An infinite flat honeycomb sheet of Cl, with a cell of 6.7 bohr and model ions

The sheet has two axes of 6.7 bohr at 120°, and each cell holds Cl at ±(1/3, 2/3, 0), given as two fractions of those axes and a height z in bohr. The atoms are clamped model ions, with Z = 7, r_c = 0.74 for Cl. They repel as point charges, and attract an electron by −Z[erf(2r/r_c + 2) + erf(2r/r_c − 2)]/2r. Electrons, N = 14 per cell, move in all of three-dimensional space with kinetic energy p²/2 and repulsion 1/r (atomic units). Bound the ground-state energy per cell, e, in the limit of large periodic supercells. Then do the same for a second geometry (kagome sheet), with N = 21. That sheet has two axes of 8.5 bohr at 120°, and each cell holds Cl at (1/2, 0, 0), (0, 1/2, 0), (1/2, 1/2, 0), given as two fractions of those axes and a height z in bohr.

Bounds are rounded outwards (lower ones down, upper ones up). Gaps, percentages and bounds on energy differences come from the printed numbers.

From below. Replace the repulsion by erf(r/s)/r with s = 1.2, which is smaller and has a positive Fourier transform. Its energy then lies above its tangent at any reference charge (Onsager). Neutralize each ion by Gaussian clouds ∝ exp(−r²/w²), with the charges 7 (w = 1.6). The electrons become independent, and a cloud of charge q adds q erf(r/√(w² + s²))/r to its ion's potential, which makes it short-ranged:

r | 0.4 | 0.7 | 1 | 2 | 3
Cl | 2.2 | −0.60 | −2.2 | −0.55 | −0.079

The constants per cell are −N/(s√π) = −6.582 for the electrons' self-energy, −21.587 for the clouds', and 1.251 from the leftover repulsions Σqq′ erfc(d/√(w² + w′² + s²))/d between sites at distance d. They come from these pairs, at unrounded d:

pair | d | number per cell | energy
Cl–Cl | 3.868 | 3 | 1.242
Cl–Cl | 6.700 | 6 | 0.009
others | – | – | 0.0004

Neumann walls can only lower the levels, so cut space at a centred slab of thickness 9. Outside it the potential exceeds −0.0046, so nothing there lies below the Fermi level, −0.0116. Each screened ion's potential is negative from the walls on, so adding its mirror images lowers the potential inside and makes it periodic. Those bands are certified with 1651 cosine and plane waves, where a Schur complement for the others costs 0.0093, and on 64 k-points, where concavity in k costs 0.043. With both allowances they sum to at least −5.550, and the occupied ones, with all but the farthest waves' part of that complement, are:

band | parity | near k = 0 | sampled range | electrons | energy
1 | even in z | −0.948 | −0.948 to −0.849 | 2 | −1.792
2 | even in z | −0.589 | −0.811 to −0.589 | 2 | −1.469
3 | even in z | −0.390 | −0.463 to −0.390 | 2 | −0.862
4 | even in z | −0.390 | −0.390 to −0.160 | 2 | −0.521
5 | odd in z | −0.311 | −0.311 to −0.213 | 2 | −0.518
6 | odd in z | −0.010 | −0.178 to −0.010 | 1.97 | −0.228
7 | even in z | −0.081 | −0.084 to 0.041 | 1.72 | −0.102
8 | even in z | −0.081 | −0.081 to 0.146 | 0.31 | −0.015
The energies total −5.507. Concavity, the farthest waves and rounding take off another 0.043.

From above. Take Bloch orbitals that vanish on the walls (1524 waves, periodic parts frozen around each of 16 k-points). Confining the electric field to the slab can only raise its energy (Thomson), which bounds the electrostatics by an Ewald sum over mirror images, whose cores only repel. The freezing damps exchange at separation r by no more than a factor 1 − (r/12)², and what lies beyond is negative and dropped.

trial state | kinetic | ions and Hartree ≤ | exchange ≤ | e ≤ | time
unpolarized | 10.331 | −32.619 | −5.015 | −27.30 | 10 s

The lower bound depends on the clouds as follows, each with its own s. The sums list the three constants in the order above, and gaps are relative to the trial state's exchange energy.

clouds | s | constants + bands | e ≥ | gap to −27.30, over 5.015 | time
points (w = 0) | 2 | −3.949 − 27.645 + 0.237 − 5.549 | −36.91 | 192% | 2 s
7 (w = 1.6) | 1.2 | −6.582 − 21.587 + 1.251 − 5.550 | −32.47 | 103% | 2 s

At fixed clouds, s trades two losses, measured here in the best trial state: the dropped repulsion erfc(r/s)/r, mirror images included, and the energy of the density's fluctuations about its mean.

s | dropped repulsion | fluctuations | constants + bands | e ≥
0.54 | 0.410 | 9.97 | −14.627 − 23.768 + 0.712 − 1.698 | −39.39
0.84 | 1.02 | 5.14 | −9.403 − 22.908 + 0.894 − 2.824 | −34.25
1.2 | 2.13 | 2.81 | −6.582 − 21.587 + 1.251 − 5.550 | −32.47
1.5 | 3.36 | 1.88 | −5.266 − 20.367 + 1.690 − 8.963 | −32.91
1.8 | 4.80 | 1.33 | −4.388 − 19.123 + 2.272 − 12.809 | −34.05

The walls can also be moved in. The spreads are the electrons' uncertified rms z.

slab | potential outside ≥ | e ≥ (Neumann) | spread | e ≤ (Dirichlet) | spread
5 | −0.44 | −34.72 | some at the floor | −26.22 | 0.937
7 | −0.054 | −32.57 | some at the floor | −27.18 | 1.09
9 | −0.0046 | −32.47 | 1.14 | −27.30 | 1.15

So −32.47 ≤ e ≤ −27.30, a gap of 0.369 per electron. Per cell it is 103% of the trial exchange energy and 19% of the upper bound's size. Narrowing the slab to 5 costs 2.25 below and 1.08 above, and there the proved floor outside, which is not sharp, limits the Fermi level. At s = 1.2 the two losses make up 41.2% and 54.4% of the gap, and the band sum's allowances 1.0%, which leaves 3.4% for the rest.

The second sheet. With s = 1.3 and the clouds 3.8 (w = 1.5) + 3.2 (w = 1.7), the pair terms include 1.460 from 6 Cl–Cl at 4.250 and 0.003 from 6 Cl–Cl at 7.361. In a slab of 9, the floor outside is −0.0097 and the bands fill to −0.110:

band | parity | near k = 0 | sampled range | electrons | energy
1 | even in z | −0.969 | −0.969 to −0.899 | 2 | −1.876
2 | even in z | −0.762 | −0.899 to −0.762 | 2 | −1.684
3 | even in z | −0.762 | −0.775 to −0.762 | 2 | −1.538
4 | even in z | −0.567 | −0.567 to −0.372 | 2 | −0.936
5 | even in z | −0.377 | −0.377 to −0.270 | 2 | −0.696
6 | even in z | −0.377 | −0.377 to −0.244 | 2 | −0.585
7 | odd in z | −0.334 | −0.334 to −0.265 | 2 | −0.605
8 | odd in z | −0.150 | −0.265 to −0.150 | 2 | −0.430
9 | even in z | 0.015 | −0.234 to 0.015 | 1.61 | −0.299
10 | even in z | 0.023 | −0.222 to 0.023 | 1.28 | −0.179
11 | odd in z | −0.150 | −0.165 to −0.150 | 2 | −0.315
12 | even in z | 0.068 | −0.110 to 0.068 | 0.11 | −0.012
The energies total −9.155. Concavity, the farthest waves and rounding take off another 0.072.

trial state | kinetic | ions and Hartree ≤ | exchange ≤ | e ≤ | time
unpolarized | 15.188 | −48.893 | −7.526 | −41.23 | 22 s

clouds | s | constants + bands | e ≥ | gap to −41.23, over 7.526 | time
points (w = 0) | 2 | −5.924 − 41.468 + 0.184 − 7.842 | −55.05 | 184% | 3 s
7 (w = 1.6) | 1.3 | −9.114 − 31.781 + 1.474 − 9.375 | −48.80 | 101% | 3 s
3.8 (w = 1.5) + 3.2 (w = 1.7) | 1.3 | −9.114 − 31.916 + 1.463 − 9.227 | −48.80 | 101% | 3 s

s | dropped repulsion | fluctuations | constants + bands | e ≥
0.59 | 0.711 | 13.2 | −20.081 − 35.673 + 0.703 − 2.455 | −57.51
0.91 | 1.73 | 6.73 | −13.020 − 34.180 + 0.946 − 4.330 | −50.59
1.3 | 3.59 | 3.61 | −9.114 − 31.916 + 1.463 − 9.227 | −48.80
1.6 | 5.44 | 2.45 | −7.405 − 30.034 + 2.073 − 14.337 | −49.71
2 | 8.36 | 1.59 | −5.924 − 27.541 + 3.223 − 21.979 | −52.23

slab | potential outside ≥ | e ≥ (Neumann) | spread | e ≤ (Dirichlet) | spread
5 | −0.72 | −55.73 | some at the floor | −39.62 | 0.957
7 | −0.099 | −48.92 | 1.15 | −41.05 | 1.10
9 | −0.0097 | −48.80 | 1.13 | −41.23 | 1.15

So −48.80 ≤ e ≤ −41.23, a gap of 0.360 per electron. Per atom (2 in the first cell and 3 in the second), the second energy minus the first lies between −2.62 and 2.50, though the upper bounds alone differ by −0.09.